# Second-order perturbation theory made rigorous with dressed annihilators: one B–C σ bond and one empty orbital of methylborane with the three bonds at B each 8° out of plane

Methylborane (CH₅B, SMILES CB), with the three bonds at B each 8° out of plane. Bond lengths in Å: C–B 1.56. We keep 2 electrons in 3 localized RHF/cc-pVDZ orbitals, and freeze the other 14. Filled in the mean field: 1 = σ(C–B). Empty: 2 = p(B), 3 = σ*(C–B).

H = Σ h_pq E_pq + ½ Σ (pq|rs) (E_pq E_rs − δ_qr E_ps), where E_pq = a†_p↑ a_q↑ + a†_p↓ a_q↓. It is defined by these rounded integrals, in units of 5 millihartree, with h_pq = h_qp and (pq|rs) = (qp|rs) = (rs|pq). Any others are zero.
h11 = −262, h22 = −126, h33 = −77, h12 = 1, h13 = −9, h23 = 8
(11|11) = 133, (11|22) = 82, (11|33) = 116, (22|22) = 97, (22|33) = 83, (33|33) = 110
(12|12) = 5, (13|13) = 25, (23|23) = 6
(11|12) = −1, (11|13) = 9, (22|13) = −14, (33|12) = −1, (33|13) = 6
(12|13) = −1, (12|23) = −5

Proved bounds are rounded outwards, and the gaps between them come from the printed numbers. Means, estimates and other approximate numbers below are rounded one at a time, so a list of them can miss its exact total in the last digit, and one that shows as zero may just be small.

The aim is to bound the lowest energy E of 2 electrons from below. The plan, which follows Hastings, is to square operators that annihilate the ground state to first order in the repulsion. Write E12 for E_pq with p = 1 and q = 2, n1 = E11, T12 = E12 + E21, a1 = a_1↑ and |A|² = A†A.

## Normal order about the mean field

The mean-field determinant Φ = |200⟩ has the energy −391, which is worked out below. Let i and j run over its filled orbitals and a and b over its empty ones, and count holes and excited electrons by x1 = 2 − n1, x2 = n2 and x3 = n3. Then
H = −391 + F + V + V† + W,
where V = ½ Σ (ia|jb) E_ai E_bj excites two electrons:
V = 2.5 E21² − E21E31 + 12.5 E31²
W is the rest of the repulsion, written with operators X_pq (p ≤ q) that give zero on Φ: the de-excitations E_ia, the T_ij and T_ab, and δn_p, which is n_p less its value in Φ. It is Σ (pq|rs) X_pq† X_rs, with a factor ½ on each term in which neither X is a de-excitation. That leaves a one-electron operator F. It is the Fock operator, measured from Φ,
129 x1 + 33 x2 + 130 x3 + 9 T23
less the self-repulsion that W gives to a single hole or excited electron, which is ½ Σ_k (ik|kj) or ½ Σ_c (ac|cb), summed over the orbitals on its own side:
F = 62.5 x1 − 18.5 x2 + 72 x3 + 9 T23

## A trial state

H is small enough to diagonalize numerically, so we use the ground state and its energy to choose a short trial state, allowing up to seven configurations and 26 determinants in all. For an upper bound, mix these configurations, where |200⟩ means a†_1↑ a†_1↓ acting on the vacuum, and so on:
φ1 = |200⟩
φ2 = |002⟩
φ3 = |020⟩
The determinant |200⟩ has the energy −2·262 + 133 = −391. By the Slater–Condon rules, the lower triangle of ⟨φi|H + 391|φj⟩ is
φ1: 0
φ2: 25, 347
φ3: 5, 6, 236
Take ψ = 100 φ1 − 7 φ2 − 2 φ3. Then ⟨ψ|H + 391|ψ⟩ = −18885 and ⟨ψ|ψ⟩ = 10053, so E ≤ −391 − 18885/10053 ≤ −392.87.

For comparison, second-order perturbation theory lowers the energy by Σ (ia|jb)(2 (ia|jb) − (ib|ja))/(ε_a + ε_b − ε_i − ε_j). With the diagonal of the Fock matrix as ε, and one term for each set of orbitals, that is 25/324 + 2/421 + 625/518 ≈ 1.29. It is an estimate, and not a bound in either direction.

## Dropping the rest of the repulsion

W gives zero on Φ, so dropping it costs nothing at first order. But it has to be nonnegative, and the factor ½, or the rounding of the integrals, can spoil that. Here |E12|² has the coefficient 5, T23² has 3 and each of their cross terms −5, whose square is more than the product. Add a little of some |X|², and pay for that out of F, using |E_ia|² ≤ x_i + x_a, δn_p² ≤ 2 x_p, and T_pq² ≤ 2 x_p + 2 x_q for two filled or two empty orbitals. Where W has some to spare, it can give to F instead, because an integer q has q² ≥ ±q. We tune these amounts numerically for the best bound, together with the weights of the squares in the next section.

Since the δn add up to zero, δn3 can be eliminated, and an exact Cholesky factorization of the coefficients then shows that
W + 1.3 δn3² + 1.3|E12|² + 1.2 T23² − 6.3 δn1² − 2.7 δn2² − 2.7(δn1 + δn3)² ≥ 0.
Use (δn1 + δn3)² ≥ x1 − x3. The terms after W are at most −7.7 x1 + x2 + 7.7 x3, which comes out of F.

## Dressing the annihilators

To first order the ground state is (1 − ½ Σ t_iajb E_ai E_bj) Φ, for some amplitudes t. To that order it is annihilated by a_a + θ_a and by a_i† + θ_i, where
θ_a = Σ t_iajb a_i E_bj (summed over i, j, b) and θ_i = −Σ t_iajb a_a† E_bj (summed over a, j, b).
Square each of these with a weight w_p, and add its partner w_p |θ_p†|², and the same for spin down. The squares contain w_p x_p, which comes out of F. Their cross terms add up to exactly V + V† if
t_iajb = (ia|jb)/(w_i + w_a + w_j + w_b).
What remains is the anticommutator w_p (θ†θ + θθ†), in which the partner has cancelled the terms with six fermion operators. To bound it, expand θ = Σ c_m m, where each m is a different product of three operators that create holes or excited electrons. Each m†m + mm† is at most 1. If m and m′ have no factor in common, m† anticommutes with m′. If they share one or two factors, their cross terms are at most ½ |c c′| or |c c′| times the number of holes and excited electrons in the spin orbitals that they don't share.

The constants add up to the second-order formula with w_a in place of ε_a and −w_i in place of ε_i, so the weights should be as large as F allows. Its coefficients of x, after paying for W, are (70.2, −19.5, 64.3). There are as many holes as excited electrons, so a chemical potential can move any amount from one side to the other. Only the sums w_i + w_a matter, and the tightest limit is about w1 + w2 ≤ 50.7. It can be worth exceeding a limit, but then the leftover one-electron operator goes negative, and that is paid for below. To avoid that, some must also be kept back for the cross terms, and a term b T_pq between two filled or two empty orbitals needs the amounts kept back from them to have a product of about b² or more. We alternate between tuning and adjusting what is kept back for the cross terms, and stop after three adjustments. Tuning the weights numerically, together with the changes to W, gives
w1 = 18, w2 = 18, w3 = 109
The second-order formula then gives 25/72 + 2/163 + 625/254 ≈ 2.82.
With Σ for the sum over the two spins, and rounding up,
θ1 = −(5/72) a2†E21 + (1/163) a2†E31 + (1/163) a3†E21 − (25/254) a3†E31
18 Σ (θ1†θ1 + θ1θ1†) ≤ 0.53 + 0.17 x2 + 0.17 x3
θ2 = (5/72) a1E21 − (1/163) a1E31
18 Σ (θ2†θ2 + θ2θ2†) ≤ 0.18 + 0.01 x2 + 0.01 x3
θ3 = −(1/163) a1E21 + (25/254) a1E31
109 Σ (θ3†θ3 + θ3θ3†) ≤ 2.13 + 0.07 x2 + 0.07 x3

Subtracting all this leaves the one-electron operator
52.2 x1 − 37.75 x2 − 44.95 x3 + 9 T23
It is zero in Φ. Filling the lowest eigenvectors of its matrix, with their eigenvalues bounded in exact arithmetic, shows that it is never below 0. Hence
E ≥ −391 − 0.53 − 0.18 − 2.13 = −393.84

The lower bound is at most 0.97 below the upper bound. Evaluating each nonnegative part in ψ shows where that slack lies.

| part | slack |
| --- | --- |
| the squares of the dressed operators | 0.39 |
| their partners | 0.01 |
| the bounds on the anticommutators | 0.02 |
| the dropped W, and the bounds on the terms added to it | 0.45 |
| the leftover one-electron operator | 0.08 |
| rounding of the total and of the rows above | 0.02 |

We also tried keeping parts of |E12|² and |E13|² back from W and dressing them too, but that raised the bound by only about 0.04, so we stay with the simpler proof. For such a try we roughly estimate each de-excitation's gain, and take up to four, in the order of their orbitals, from those whose estimates are over 8% of the largest.

## Result

So −393.84 ≤ E ≤ −392.87 is proved for this Hamiltonian. The window is 0.97 wide (about 4.9 millihartree), against the 1.87 by which the upper bound lies below the mean-field determinant. Diagonalizing in floating point gives E ≈ −392.90, which isn't part of the proof.

# The same method for one B–C σ bond and one empty orbital of methylborane with the three bonds at B each 24° out of plane

Methylborane (CH₅B, SMILES CB), with the three bonds at B each 24° out of plane. Bond lengths in Å: C–B 1.57. We keep 2 electrons in 3 localized RHF/cc-pVDZ orbitals, and freeze the other 14. Filled in the mean field: 1 = σ(C–B). Empty: 2 = p(B), 3 = σ*(C–B).

H = Σ h_pq E_pq + ½ Σ (pq|rs) (E_pq E_rs − δ_qr E_ps), where E_pq = a†_p↑ a_q↑ + a†_p↓ a_q↓. It is defined by these rounded integrals, in units of 5 millihartree, with h_pq = h_qp and (pq|rs) = (qp|rs) = (rs|pq). Any others are zero.
h11 = −258, h22 = −128, h33 = −77, h12 = 4, h13 = −9, h23 = 19
(11|11) = 132, (11|22) = 81, (11|33) = 115, (22|22) = 101, (22|33) = 83, (33|33) = 110
(12|12) = 5, (13|13) = 26, (23|23) = 6
(11|12) = −4, (11|13) = 9, (11|23) = −1, (22|12) = 2, (22|13) = −15, (22|23) = −1, (33|12) = −2, (33|13) = 6, (33|23) = −1
(12|13) = −2, (12|23) = −5

The aim is to bound the lowest energy E of 2 electrons from below.

## Normal order about the mean field

The mean-field determinant Φ = |200⟩ has the energy −384, which is worked out below. Let i and j run over its filled orbitals and a and b over its empty ones, and count holes and excited electrons by x1 = 2 − n1, x2 = n2 and x3 = n3. Then
H = −384 + F + V + V† + W,
where V = ½ Σ (ia|jb) E_ai E_bj excites two electrons:
V = 2.5 E21² − 2 E21E31 + 13 E31²
W is the rest of the repulsion, written with operators X_pq (p ≤ q) that give zero on Φ: the de-excitations E_ia, the T_ij and T_ab, and δn_p, which is n_p less its value in Φ. That leaves a one-electron operator F. It is the Fock operator, measured from Φ,
126 x1 + 29 x2 + 127 x3 + 19 T23
less the self-repulsion that W gives to a single hole or excited electron, which is ½ Σ_k (ik|kj) or ½ Σ_c (ac|cb), summed over the orbitals on its own side:
F = 60 x1 − 24.5 x2 + 69 x3 + 20 T23

## A trial state

H is small enough to diagonalize numerically, so we use the ground state and its energy to choose a short trial state, allowing up to seven configurations and 26 determinants in all. For an upper bound, mix these configurations, where |0↑↓⟩ means a†_2↑ a†_3↓ acting on the vacuum, and so on:
φ1 = |200⟩
φ2 = |002⟩
φ3 = |020⟩
φ4 = |0↑↓⟩ − |0↓↑⟩
The determinant |200⟩ has the energy −2·258 + 132 = −384. By the Slater–Condon rules, the lower triangle of ⟨φi|H + 384|φj⟩ is
φ1: 0
φ2: 26, 340
φ3: 5, 6, 229
φ4: −4, 36, 36, 536
Take ψ = 50 φ1 − 4 φ2 − φ3 + φ4. Then ⟨ψ|H + 384|ψ⟩ = −5407 and ⟨ψ|ψ⟩ = 2519, so E ≤ −384 − 5407/2519 ≤ −386.14.

For comparison, second-order perturbation theory lowers the energy by Σ (ia|jb)(2 (ia|jb) − (ib|ja))/(ε_a + ε_b − ε_i − ε_j). With the diagonal of the Fock matrix as ε, and one term for each set of orbitals, that is 25/310 + 8/408 + 676/506 ≈ 1.44.

## Dropping the rest of the repulsion

W gives zero on Φ, so dropping it costs nothing at first order. But it has to be nonnegative, and the factor ½, or the rounding of the integrals, can spoil that. Here |E12|² has the coefficient 5, T23² has 3 and each of their cross terms −5, whose square is more than the product. Add a little of some |X|², and pay for that out of F, using |E_ia|² ≤ x_i + x_a, δn_p² ≤ 2 x_p, and T_pq² ≤ 2 x_p + 2 x_q for two filled or two empty orbitals. Where W has some to spare, it can give to F instead, because an integer q has q² ≥ ±q.

Since the δn add up to zero, δn3 can be eliminated, and an exact Cholesky factorization of the coefficients then shows that
W + 3.4|E12|² + 1.5 T23² − 3.9 δn1² − 1.4 δn2² − 0.5 δn3² − 1.4(δn1 + δn3)² ≥ 0.
Use (δn1 + δn3)² ≥ x1 − x3. The terms after W are at most −1.9 x1 + 5 x2 + 3.9 x3, which comes out of F.

## Dressing the annihilators

The constants add up to the second-order formula with w_a in place of ε_a and −w_i in place of ε_i, so the weights should be as large as F allows. Its coefficients of x, after paying for W, are (61.9, −29.5, 65.1). Only the sums w_i + w_a matter, and the tightest limit is about w1 + w2 ≤ 32.4. It can be worth exceeding a limit, but then the leftover one-electron operator goes negative, and that is paid for below. Tuning the weights numerically, together with the changes to W, gives
w1 = 7.8, w2 = 7.8, w3 = 93
The second-order formula then gives 25/31.2 + 8/116.4 + 676/201.6 ≈ 4.22.
With Σ for the sum over the two spins, and rounding up,
θ1 = −(5/31.2) a2†E21 + (2/116.4) a2†E31 + (2/116.4) a3†E21 − (26/201.6) a3†E31
7.8 Σ (θ1†θ1 + θ1θ1†) ≤ 0.67 + 0.25 x2 + 0.25 x3
θ2 = (5/31.2) a1E21 − (2/116.4) a1E31
7.8 Σ (θ2†θ2 + θ2θ2†) ≤ 0.41 + 0.03 x2 + 0.03 x3
θ3 = −(2/116.4) a1E21 + (26/201.6) a1E31
93 Σ (θ3†θ3 + θ3θ3†) ≤ 3.15 + 0.21 x2 + 0.21 x3

Subtracting all this leaves the one-electron operator
54.1 x1 − 37.79 x2 − 28.39 x3 + 20 T23
It is zero in Φ. Filling the lowest eigenvectors of its matrix, with their eigenvalues bounded in exact arithmetic, shows that it is never below 0. Hence
E ≥ −384 − 0.67 − 0.41 − 3.15 = −388.23

The lower bound is at most 2.09 below the upper bound.

| part | slack |
| --- | --- |
| the squares of the dressed operators | 1.09 |
| their partners | 0.03 |
| the bounds on the anticommutators | 0.02 |
| the dropped W, and the bounds on the terms added to it | 0.73 |
| the leftover one-electron operator | 0.21 |
| rounding of the total and of the rows above | 0.01 |

We also tried keeping parts of |E12|² and |E13|² back from W and dressing them too, but that didn't raise the bound, so we stay with the simpler proof.

## Result

So −388.23 ≤ E ≤ −386.14 is proved for this Hamiltonian. The window is 2.09 wide (about 10 millihartree), against the 2.14 by which the upper bound lies below the mean-field determinant. Diagonalizing in floating point gives E ≈ −386.18, which isn't part of the proof.

# The same method for one B–C σ bond and one empty orbital of methylborane with the three bonds at B each 40° out of plane

Methylborane (CH₅B, SMILES CB), with the three bonds at B each 40° out of plane. Bond lengths in Å: C–B 1.56. We keep 2 electrons in 3 localized RHF/cc-pVDZ orbitals, and freeze the other 14. Filled in the mean field: 1 = σ(C–B). Empty: 2 = sp(B), 3 = σ*(C–B).

H = Σ h_pq E_pq + ½ Σ (pq|rs) (E_pq E_rs − δ_qr E_ps), where E_pq = a†_p↑ a_q↑ + a†_p↓ a_q↓. It is defined by these rounded integrals, in units of 5 millihartree, with h_pq = h_qp and (pq|rs) = (qp|rs) = (rs|pq). Any others are zero.
h11 = −255, h22 = −133, h33 = −76, h12 = 5, h13 = −8, h23 = 26
(11|11) = 130, (11|22) = 79, (11|33) = 115, (22|22) = 107, (22|33) = 81, (33|33) = 111
(12|12) = 4, (13|13) = 26, (23|23) = 6
(11|12) = −5, (11|13) = 8, (11|23) = −2, (22|12) = 3, (22|13) = −16, (33|12) = −3, (33|13) = 7, (33|23) = −1
(12|13) = −3, (12|23) = −4, (13|23) = −1

The aim is to bound the lowest energy E of 2 electrons from below.

## Normal order about the mean field

The mean-field determinant Φ = |200⟩ has the energy −380, which is worked out below. Let i and j run over its filled orbitals and a and b over its empty ones, and count holes and excited electrons by x1 = 2 − n1, x2 = n2 and x3 = n3. Then
H = −380 + F + V + V† + W,
where V = ½ Σ (ia|jb) E_ai E_bj excites two electrons:
V = 2 E21² − 3 E21E31 + 13 E31²
W is the rest of the repulsion, written with operators X_pq (p ≤ q) that give zero on Φ: the de-excitations E_ia, the T_ij and T_ab, and δn_p, which is n_p less its value in Φ. That leaves a one-electron operator F. It is the Fock operator, measured from Φ,
125 x1 + 21 x2 + 128 x3 + 25 T23
less the self-repulsion that W gives to a single hole or excited electron, which is ½ Σ_k (ik|kj) or ½ Σ_c (ac|cb), summed over the orbitals on its own side:
F = 60 x1 − 35.5 x2 + 69.5 x3 + 25.5 T23

## A trial state

H is small enough to diagonalize numerically, so we use the ground state and its energy to choose a short trial state, allowing up to seven configurations and 26 determinants in all. For an upper bound, mix these configurations, where |0↑↓⟩ means a†_2↑ a†_3↓ acting on the vacuum, and so on:
φ1 = |200⟩
φ2 = |002⟩
φ3 = |0↑↓⟩ − |0↓↑⟩
φ4 = |020⟩
The determinant |200⟩ has the energy −2·255 + 130 = −380. By the Slater–Condon rules, the lower triangle of ⟨φi|H + 380|φj⟩ is
φ1: 0
φ2: 26, 339
φ3: −6, 50, 516
φ4: 4, 6, 52, 221
Take ψ = 50 φ1 − 4 φ2 + φ3 − φ4. Then ⟨ψ|H + 380|ψ⟩ = −5695 and ⟨ψ|ψ⟩ = 2519, so E ≤ −380 − 5695/2519 ≤ −382.26.

For comparison, second-order perturbation theory lowers the energy by Σ (ia|jb)(2 (ia|jb) − (ib|ja))/(ε_a + ε_b − ε_i − ε_j). With the diagonal of the Fock matrix as ε, and one term for each set of orbitals, that is 16/292 + 18/399 + 676/506 ≈ 1.44.

## Dropping the rest of the repulsion

W gives zero on Φ, so dropping it costs nothing at first order. But it has to be nonnegative, and the factor ½, or the rounding of the integrals, can spoil that. Here |E12|² has the coefficient 4, T23² has 3 and each of their cross terms −4, whose square is more than the product. Add a little of some |X|², and pay for that out of F, using |E_ia|² ≤ x_i + x_a, δn_p² ≤ 2 x_p, and T_pq² ≤ 2 x_p + 2 x_q for two filled or two empty orbitals. Where W has some to spare, it can give to F instead, because an integer q has q² ≥ ±q.

Since the δn add up to zero, δn3 can be eliminated, and an exact Cholesky factorization of the coefficients then shows that
W + 0.2 δn3² + 4.1|E12|² + T23² − 3.8 δn1² − 2.5 δn2² − 2.5(δn1 + δn3)² ≥ 0.
Use (δn1 + δn3)² ≥ x1 − x3. The terms after W are at most −2.2 x1 + 3.6 x2 + 4.9 x3, which comes out of F.

## Dressing the annihilators

The constants add up to the second-order formula with w_a in place of ε_a and −w_i in place of ε_i, so the weights should be as large as F allows. Its coefficients of x, after paying for W, are (62.2, −39.1, 64.6). Only the sums w_i + w_a matter, and the tightest limit is about w1 + w2 ≤ 23.1. It can be worth exceeding a limit, but then the leftover one-electron operator goes negative, and that is paid for below. Tuning the weights numerically, together with the changes to W, gives
w1 = 3.6, w2 = 3.6, w3 = 78
The second-order formula then gives 16/14.4 + 18/88.8 + 676/163.2 ≈ 5.46.
With Σ for the sum over the two spins, and rounding up,
θ1 = −(4/14.4) a2†E21 + (3/88.8) a2†E31 + (3/88.8) a3†E21 − (26/163.2) a3†E31
3.6 Σ (θ1†θ1 + θ1θ1†) ≤ 0.76 + 0.27 x2 + 0.27 x3
θ2 = (4/14.4) a1E21 − (3/88.8) a1E31
3.6 Σ (θ2†θ2 + θ2θ2†) ≤ 0.57 + 0.04 x2 + 0.04 x3
θ3 = −(3/88.8) a1E21 + (26/163.2) a1E31
78 Σ (θ3†θ3 + θ3θ3†) ≤ 4.14 + 0.42 x2 + 0.42 x3

Subtracting all this leaves the one-electron operator
58.6 x1 − 43.43 x2 − 14.13 x3 + 25.5 T23
It is zero in Φ. Filling the lowest eigenvectors of its matrix, with their eigenvalues bounded in exact arithmetic, shows that it is never below 0. Hence
E ≥ −380 − 0.76 − 0.57 − 4.14 = −385.47

The lower bound is at most 3.21 below the upper bound.

| part | slack |
| --- | --- |
| the squares of the dressed operators | 2.00 |
| their partners | 0.03 |
| the bounds on the anticommutators | 0.03 |
| the dropped W, and the bounds on the terms added to it | 0.72 |
| the leftover one-electron operator | 0.42 |
| rounding of the total and of the rows above | 0.01 |

We also tried keeping parts of |E12|² and |E13|² back from W and dressing them too, but tuning showed that little or nothing is worth keeping, so we stay with the simpler proof.

## Result

So −385.47 ≤ E ≤ −382.26 is proved for this Hamiltonian. The window is 3.21 wide (about 16 millihartree), against the 2.26 by which the upper bound lies below the mean-field determinant. Diagonalizing in floating point gives E ≈ −382.28, which isn't part of the proof.